Mean-field theory and entanglement in a compass model in a field on an open chain of four sites

Each site has a spin ½ with Pauli matrices X, Y, Z, and a string is a product of these. Is the lowest energy of a product of single-site states also a lower bound on the lowest eigenvalue E₀?
  (a) H = 3Z₁Z₂ + 3X₂X₃ + 3Z₃Z₄ − 2Y₁ − 2Y₂ − 2Y₃ − 2Y₄
  (b) H = −X₁X₂ − 2Z₂Z₃ − X₃X₄ − Y₁ − 2Y₂ − 2Y₃ − Y₄

Bounds are rounded outwards (lower ones down, upper ones up). Percentages come from the rounded numbers as printed.

(a) Such a product, with Bloch vectors (xᵢ, yᵢ, zᵢ), has the energy E = 3z₁z₂ + 3x₂x₃ + 3z₃z₄ − 2y₁ − 2y₂ − 2y₃ − 2y₄. Each vector has length at most 1, so with one Lagrange multiplier for each site,
  L = 3(y₁² + z₁²) + 3(x₂² + y₂² + z₂²) + 3(x₃² + y₃² + z₃²) + 3(y₄² + z₄²) ≤ 12,
and completing the squares gives
  2E + L + 16/3 = 3(x₂ + x₃)² + 3(z₁ + z₂)² + 3(z₃ + z₄)² + (1/3)(3y₁ − 2)² + (1/3)(3y₂ − 2)² + (1/3)(3y₃ − 2)² + (1/3)(3y₄ − 2)².
So every product of single-site states, and every mixture of them, has E ≥ −(12 + 16/3)/2 = −26/3 ≥ −8.6667.

Now allow entanglement, and start from the state with Y₁ = Y₂ = Y₃ = Y₄ = 1. With c = cos θ and s = sin θ, U = exp(iθG/2) has U†PU = cP + i·sPG if P anticommutes with G. Apply U in turn for
  G = X₂Z₃, c₁ = 4/5, s₁ = −3/5
  G = X₁Z₂, c₂ = 15/17, s₂ = 8/17
  G = Z₃X₄, c₃ = 15/17, s₃ = 8/17
Only products of the fixed strings have nonzero means in the starting state, so ⟨Z₁Z₂⟩ = −s₂ = −8/17, ⟨X₂X₃⟩ = s₁c₂c₃ = −135/289, ⟨Z₃Z₄⟩ = −s₃ = −8/17, ⟨Y₁⟩ = c₂ = 15/17, ⟨Y₂⟩ = c₁c₂ = 12/17, ⟨Y₃⟩ = c₁c₃ = 12/17, ⟨Y₄⟩ = c₃ = 15/17. This gives ⟨H⟩ = 3·(−8/17) + 3·(−135/289) + 3·(−8/17) − 2·(15/17) − 2·(12/17) − 2·(12/17) − 2·(15/17) = −3057/289 ≤ −10.5778. That is 22% deeper than the bound on products. So mean-field theory gives no lower bound, and every ground state is entangled.

On any set of mutually anticommuting strings P, Σ⟨P⟩² ≤ 1, because the operator Σ⟨P⟩P has the mean Σ⟨P⟩² and squares to that same number. These inequalities can be added with weights. The weighted sets
  3 × {Z₁Z₂, Y₁}
  4 × {Z₁Z₂, X₂X₃, Y₂}
  4 × {X₂X₃, Z₃Z₄, Y₃}
  3 × {Z₃Z₄, Y₄}
add up to 7⟨Z₁Z₂⟩² + 8⟨X₂X₃⟩² + 7⟨Z₃Z₄⟩² + 3⟨Y₁⟩² + 4⟨Y₂⟩² + 4⟨Y₃⟩² + 3⟨Y₄⟩² ≤ 14. By Cauchy–Schwarz, with each squared coupling divided by its coefficient in that sum,
  ⟨H⟩² ≤ 14·(9/7 + 9/8 + 9/7 + 4/3 + 4/4 + 4/4 + 4/3) = 1405/12,
so all states have ⟨H⟩ ≥ −10.8206.

Hence −10.8206 ≤ E₀ ≤ −10.5778, a gap of 2.3% of the trial energy's depth below the spectrum's mean (at 0). Numerically (uncertified) E₀ ≈ −10.6987, so the lower bound has 50% of the slack.

(b) Here E = −x₁x₂ − 2z₂z₃ − x₃x₄ − y₁ − 2y₂ − 2y₃ − y₄. With
  L = (x₁² + y₁²) + 2(x₂² + y₂² + z₂²) + 2(x₃² + y₃² + z₃²) + (x₄² + y₄²) ≤ 6,
we have
  2E + L + 6 = (x₁ − x₂)² + x₂² + (−x₃ + x₄)² + x₃² + (y₁ − 1)² + 2(y₂ − 1)² + 2(y₃ − 1)² + (y₄ − 1)² + 2(z₂ − z₃)².
So every product of single-site states has E ≥ −(6 + 6)/2 = −6.

Now allow entanglement, and start from the state with Y₁ = Y₂ = Y₃ = Y₄ = 1. Apply U in turn for
  G = X₂Z₃, c₁ = 15/17, s₁ = −8/17
  G = X₁Z₂, c₂ = 24/25, s₂ = 7/25
  G = Z₃X₄, c₃ = 24/25, s₃ = 7/25
Then ⟨X₁X₂⟩ = c₁s₂ = 21/85, ⟨Z₂Z₃⟩ = −s₁ = 8/17, ⟨X₃X₄⟩ = c₁s₃ = 21/85, ⟨Y₁⟩ = c₂ = 24/25, ⟨Y₂⟩ = c₁c₂ = 72/85, ⟨Y₃⟩ = c₁c₃ = 72/85, ⟨Y₄⟩ = c₃ = 24/25. This gives ⟨H⟩ = −21/85 − 2·(8/17) − 21/85 − 24/25 − 2·(72/85) − 2·(72/85) − 24/25 = −2866/425 ≤ −6.7435. That is 12% deeper than the bound on products, so the ground state is entangled.

The weighted sets
  1 × {X₁X₂, Y₁}
  2 × {X₁X₂, Z₂Z₃, Y₂}
  2 × {Z₂Z₃, X₃X₄, Y₃}
  1 × {X₃X₄, Y₄}
add up to 3⟨X₁X₂⟩² + 4⟨Z₂Z₃⟩² + 3⟨X₃X₄⟩² + ⟨Y₁⟩² + 2⟨Y₂⟩² + 2⟨Y₃⟩² + ⟨Y₄⟩² ≤ 6. By Cauchy–Schwarz,
  ⟨H⟩² ≤ 6·(1/3 + 4/4 + 1/3 + 1 + 4/2 + 4/2 + 1) = 46,
so all states have ⟨H⟩ ≥ −√46 ≥ −6.7824.

Hence −6.7824 ≤ E₀ ≤ −6.7435, a gap of 0.58% of the trial energy's depth below the spectrum's mean (at 0). Numerically E₀ ≈ −6.7614, so the lower bound has 54% of the slack.